Cutting a C₂₀H₁₄ dication with four hexagons into fragments: lower bounds in the Hubbard model

The neutral parent is C₂₀H₁₄, with the SMILES C=C1C=CC2=C3C(=C)C=C4C=CC=CC4=C3C=CC2=C1. Its 20 carbons, numbered in that order, have one π orbital each, and the 23 bonds are 1–2–…–8, 9–10–…–20, 2–20, 5–19, 6–16, 7–9 and 10–15. The Hamiltonian is H = −t Σ hᵢⱼ + U Σ nᵢ↑nᵢ↓, where hᵢⱼ = Σσ (c†ᵢσ cⱼσ + h.c.) hops along a bond. Here t = 1 and U = 2, so energies are in units of t.

We bound E₀, the lowest energy of this finite lattice model with 18 π electrons, using interacting pieces of at most six atoms.

Bounds are rounded outwards (lower ones down, upper ones up, after a tiny safety margin that can shift even round values), unless marked “about”. Gaps and percentages come from the printed numbers.

From above, the best determinant found, which breaks spin symmetry with |n↑ − n↓| up to 0.22, gives −18.469 and a matrix-product state of bond dimension 300 gives E₀ ≤ −19.706, with a hopping energy of −25.4. For a lower bound, put xᵢ = nᵢ − 1 and qᵢ = xᵢ²/2. Since Σxᵢ = −2, the on-site terms equal 2Σqᵢ − 2, and any multiple μ(Σxᵢ + 2) can be subtracted. If H is cut into pieces, E₀ is at least the sum of their lowest eigenvalues, each taken over all electron numbers N and spins S (Anderson's bound).

Start with the bonds. Each term is shared equally among those of the 23 pieces that contain it. Here μ = −2.4, which leaves a constant of 2.8. Like pieces share a row.

piece | how many | N, S | energy ≥
−h₁₂ + 2q₁ + (2/3)q₂ + 2.4x₁ + 0.8x₂ | 2 | 1, 1/2 | −2.037
−h₂₃ + (2/3)q₂ + q₃ + 0.8x₂ + 1.2x₃ | 10 | 2, 0 | −1.653
−h₃₄ + q₃ + q₄ + 1.2(x₃ + x₄) | 5 | 1, 1/2 | −1.701
−h₅₆ + (2/3)(q₅ + q₆) + 0.8(x₅ + x₆) | 6 | 2, 0 | −1.695

So E₀ ≥ 2.8 − 2×2.037 − 10×1.653 − 5×1.701 − 6×1.695 = −36.479. The pieces' ground states disagree: ⟨q₇⟩ is 0.144 in {7, 8} but 0.209 in {6, 7} (the trial state has 0.201). Moving a little of a term to the piece where it contributes the higher energy raises the sum.

The next table tunes the shares, then adds a free-electron piece that spans the whole graph (its minimum is −Σ|one-electron levels|), and then lets overlapping pieces trade terms Sᵢ·Sⱼ, xᵢxⱼ and longer hops that cancel in the sum. Each entry has its own tuned μ. A piece that lies inside a larger one is dropped. A linking piece is a bond that those rings miss, with its neighbours if that makes at most six.

pieces | how many | atoms in each | equal | tuned | free piece | trades | gap/hopping energy | seconds
bonds | 23 | 2 | −35.83 | −35.53 | −24.69 | −24.69 | 20% | 5.8
stars (an atom and its neighbours) | 18 | 3–4 | −23.77 | −22.34 | −21.98 | −21.62 | 7.5% | 8.9
connected triples | 34 | 3 | −26.52 | −25.75 | −23.04 | −22.61 | 11% | 18
hexagons with linking pieces | 6 | 4–6 | −23.57 | −22.91 | −21.67 | −21.33 | 6.4% | 21
connected sets of four | 57 | 4 | −26.44 | −22.01 | −21.75 | −21.17 | 5.8% | 170
bonds with all their neighbours | 21 | 4–6 | −23.82 | −21.68 | −21.48 | −20.65 | 3.7% | 110

For the bonds with all their neighbours, the three steps remove 52%, 5% and 20% of the equal shares' gap. The connected sets of four end above the hexagons with linking pieces, although the latter have up to six atoms. Without the free piece, the tuned bonds do worse than simply dropping U, which gives about −26.72.

Here is a whole certificate on the hexagons with linking pieces, with the shares from the column “free piece” rounded. Here μ = −0.75, which leaves a constant of −0.5. A piece's slack is its mean in the trial state less its bound.

piece | copies | N, S | energy ≥ | slack
−0.9h₁₂ − 0.5h₂₃ − 0.55h₂,₂₀ + 2q₁ + 1.65q₂ + 0.2q₃ + 0.4q₂₀ + 0.75x₁ + 0.45x₂ − 0.05x₃ + 0.05x₂₀ | 1 | 4, 0 | −1.666 | 0.076
−0.35h₂₃ − 0.25(h₂,₂₀ + h₅,₁₉) − 0.85h₃₄ − 0.6h₄₅ − 0.4h₁₉,₂₀ + 0.35q₂ + 1.8q₃ + 2q₄ + 1.3q₅ + q₁₉ + 1.6q₂₀ + 0.2x₂ + 0.65x₃ + 0.6(x₄ + x₂₀) + 0.25x₅ + 0.35x₁₉ | 1 | 5, 1/2 | −2.127 | 0.327
−0.3(h₅₆ + h₆,₁₆) − 0.2h₅,₁₉ − 0.5(h₁₆,₁₇ + h₁₈,₁₉) − 0.8h₁₇,₁₈ + 0.7q₅ + 1.35q₆ + 1.6q₁₆ + 2(q₁₇ + q₁₈) + q₁₉ + 0.35x₅ + 0.45x₆ + 0.4x₁₆ + 0.6x₁₇ + 0.65x₁₈ + 0.3x₁₉ | 1 | 5, 1/2 | −1.875 | 0.407
−0.45h₆₇ − 0.8h₇₈ − 0.5h₇₉ + 0.35q₆ + 1.8q₇ + 2q₈ + 0.55q₉ + 0.5x₇ + 0.75x₈ + 0.1x₉ | 1 | 3, 1/2 | −1.383 | 0.109
−0.1(h₆₇ + h₆,₁₆ + h₁₅,₁₆) − 0.2h₇₉ − 0.35h₉,₁₀ − 0.15h₁₀,₁₅ + 0.3q₆ + 0.2q₇ + 1.45q₉ + 0.8q₁₀ + 0.4(q₁₅ + q₁₆) + 0.1(x₆ + x₇) + 0.55x₉ + 0.2x₁₀ + 0.15(x₁₅ + x₁₆) | 1 | 5, 1/2 | −0.736 | 0.256
−0.55(h₁₀,₁₁ + h₁₄,₁₅) − 0.3h₁₀,₁₅ − 0.9h₁₁,₁₂ − 0.95h₁₂,₁₃ − 0.85h₁₃,₁₄ + 1.2q₁₀ + 2(q₁₁ + q₁₂ + q₁₃ + q₁₄) + 1.6q₁₅ + 0.4x₁₀ + 0.7(x₁₁ + x₁₂ + x₁₃) + 0.65x₁₄ + 0.45x₁₅ | 1 | 6, 0 | −3.296 | 0.224
−0.1(h₁₂ + h₁₁,₁₂) − 0.15(h₂₃ + h₃₄ + h₁₃,₁₄) − 0.2(h₂,₂₀ + h₇₈ + h₁₇,₁₈) − 0.4h₄₅ − 0.7h₅₆ − 0.55(h₅,₁₉ + h₁₀,₁₅) − 0.45(h₆₇ + h₁₀,₁₁ + h₁₄,₁₅) − 0.6(h₆,₁₆ + h₁₉,₂₀) − 0.3h₇₉ − 0.65h₉,₁₀ − 0.05h₁₂,₁₃ − 0.9h₁₅,₁₆ − 0.5(h₁₆,₁₇ + h₁₈,₁₉) + 0.1(x₂ + x₉ + x₁₄ + x₁₈ + x₁₉ + x₂₀) + 0.15(x₃ + x₄ + x₅ + x₇ + x₁₀ + x₁₅ + x₁₇) + 0.2(x₆ + x₁₆) + 0.05(x₁₁ + x₁₂ + x₁₃) | 1 | free | −10.146 | 0.623

So E₀ ≥ −0.5 − 1.666 − 2.127 − 1.875 − 1.383 − 0.736 − 3.296 − 10.146 = −21.729. The slacks add up to 2.022, which is this certificate's gap up to rounding, and 31% of that lies in the free piece. The best entry in the table of all the cuts gives −20.65 ≤ E₀ ≤ −19.706.